SU(4) electrons at fillings 1/3, 4/5 and 4/3 of a Landau level that is 90% n = 1 and 10% n = 0, with Rytova–Keldysh screening

Electrons with four degenerate flavours on the infinite plane are confined to a Landau level that is 90% n = 1 and 10% n = 0, with ν particles per flux quantum. Lengths are in magnetic lengths ℓ, and energies in e²/ℓ. The sheet is polarizable, with screening length 4. The pair potential is v(r) = ∫₀^∞ exp(−z) dz/√(r² + 16z²), with transform v̂(k) = 2π/(k(1 + 4k)). The level's form factor is F = 1 − (9/20)x, with x = k². We bound ε, the least interaction energy per particle less the uniform mean field, over all flavour states, in this projected model.

Bounds are rounded outwards: lower ones and their terms down, and upper ones (the trial states' energies) up. Gaps and percentages come from the printed numbers.

The guiding centres Rⱼ have a structure factor s = ⟨|Σⱼ exp(ik·Rⱼ)|²⟩/N ≥ 0, averaged over angles and without the mean density's peak. Write x = k² and [f] = ∫s f exp(−x/2) dx. A particle has on average aₘ = 2ν − 2(−1)ᵐ + [Lₘ] ≥ 0 partners of relative angular momentum m, with Laguerre's Lₘ(x). Swapping a pair's flavours gives −(−1)ᵐ, so the SU(4) generators' structure factor, also nonnegative, has moments [Lₘ]′ = 15/2 − (5/4)aₘ for even m and −15/2 + (3/4)aₘ for odd m. With U = (1 − (9/20)x)² v̂/(4π), ε = ε₀ + [U]/2, where ε₀ = −½∫U exp(−x/2) dx = −0.16624, rounded down. Since s ≥ 0, any W ≤ U has [W] ≤ [U], and any Y ≥ 0 has [Y] ≥ 0. A certificate is a W whose moment the constraints bound from below. Interval arithmetic proves each inequality for all x > 0.

ν = 1/3.
W = 0.0057275L₀ + 0.00616L₂ + 0.00121L₃ = 0.0130975 − 0.01595x + 0.00979x²/2 − 0.00121x³/6 ≤ U
Y = 0.00001L₀ ≥ 0

x | 0.5 | 1 | 2.5 | 4 | 7 | 9.4 | 15
U | 0.1109 | 0.0302 | 0.0007 | 0.0178 | 0.0754 | 0.1283 | 0.2588
W | 0.0063 | 0.0018 | 0.0007 | 0.0147 | 0.0721 | 0.1282 | 0.1946
Y | 0.00001 | 0.00001 | 0.00001 | 0.00001 | 0.00001 | 0.00001 | 0.00001

So [W] − [Y]′ = 0.02128 − 0.026195ν + 0.00574a₀ + 0.00616a₂ + 0.00121a₃, and ε ≥ −0.16624 + 0.00627 = −0.15997.

ν = 4/5.
W = 0.00316775L₀ + 0.003329L₂ + 0.000064L₅ = 0.00656075 − 0.006978x + 0.003969x²/2 − 0.00064x³/6 + 0.00032x⁴/24 − 0.000064x⁵/120 ≤ U
Y = 0.000001L₀ ≥ 0

x | 0.5 | 1 | 2.1 | 2.3 | 4 | 8.6 | 15.3
U | 0.1109 | 0.0302 | 0.0002 | 0.0001 | 0.0178 | 0.1103 | 0.2660
W | 0.0036 | 0.0015 | −0.0001 | 0.0001 | 0.0064 | 0.0733 | 0.2658
Y | 1×10⁻⁶ | 1×10⁻⁶ | 1×10⁻⁶ | 1×10⁻⁶ | 1×10⁻⁶ | 1×10⁻⁶ | 1×10⁻⁶

So [W] − [Y]′ = 0.012858 − 0.0131215ν + 0.003169a₀ + 0.003329a₂ + 0.000064a₅, and ε ≥ −0.16624 + 0.00118 = −0.16506.

ν = 4/3. No short certificate was found that gains much.

Upper bounds come from Hartree–Fock states with full flavours and one partly filled. Uniform occupation f of a flavour gives its particles fε₀.

State | ν = 1/3 | ν = 4/5 | ν = 4/3
uniform occupation | −0.0554 | −0.1329 | −0.1385
stripes | −0.1402 (period 5.1) | −0.1568 (period 5.7) | −0.1597 (period 5.1)
triangular Wigner crystal | −0.1481 | −0.1607 (of holes) | −0.1617
triangular crystal of 2-particle bubbles | −0.1449 | −0.1562 (of holes) | −0.1609
triangular crystal of 3-particle bubbles | −0.1346 | – | −0.1583

Optimized lower bounds follow, first from the pair constraints up to a given m, and last with one group of them left out.

Constraints | ν = 1/3 | ν = 4/5 | ν = 4/3 | Time
s ≥ 0 alone | −0.1663 | −0.1663 | −0.1663 | –
m ≤ 1 | −0.1663 | −0.1663 | −0.1663 | 0.05 s
m ≤ 3 | −0.1600 | −0.1653 | −0.1663 | 0.06 s
m ≤ 5 | −0.1600 | −0.1651 | −0.1663 | 0.08 s
m ≤ 7 | −0.1600 | −0.1651 | −0.1663 | 0.1 s
m ≤ 11 | −0.1599 | −0.1651 | −0.1663 | 0.2 s
m ≤ 15 | −0.1598 | −0.1651 | −0.1663 | 0.2 s
m ≤ 19 | −0.1598 | −0.1651 | −0.1663 | 0.2 s
m ≤ 18 without aₘ ≥ 0 | −0.1663 | −0.1663 | −0.1663 | –
m ≤ 19 without the flavour channel | −0.1598 | −0.1651 | −0.1663 | –

With gaps relative to the best trial energy:
At ν = 1/3, −0.1598 ≤ ε ≤ −0.1481 (7.9%); at maximal polarization, the pair constraints of the one partly filled flavour give ε ≥ −0.1597.
At ν = 4/5, −0.16506 ≤ ε ≤ −0.1607 (2.7%); at maximal polarization, the pair constraints of the one partly filled flavour give ε ≥ −0.1628.
At ν = 4/3, −0.1663 ≤ ε ≤ −0.1617 (2.8%); at maximal polarization, the pair constraints of the one partly filled flavour give ε ≥ −0.1646.

The first amplitudes at the relaxations' optima are uncertified, and 0 means under 0.0005. They're left out for ν = 4/3.

m | 0 | 1 | 2 | 3 | 4 | 5 | 6 | 7
pseudopotential Vₘ | 0.295 | 0.252 | 0.231 | 0.204 | 0.186 | 0.172 | 0.161 | 0.152
ν = 1/3: aₘ with pair constraints | 0 | 0.04 | 0 | 0 | 0.26 | 5.36 | 0.40 | 0
in the best trial state | 0 | 0.28 | 0 | 1.40 | 0 | 2.08 | 0 | 1.52
ν = 4/5: aₘ with pair constraints | 0 | 2.97 | 0 | 1.08 | 4.44 | 0 | 0 | 5.07
in the best trial state | 0 | 3.00 | 0 | 3.04 | 0 | 3.18 | 0 | 3.35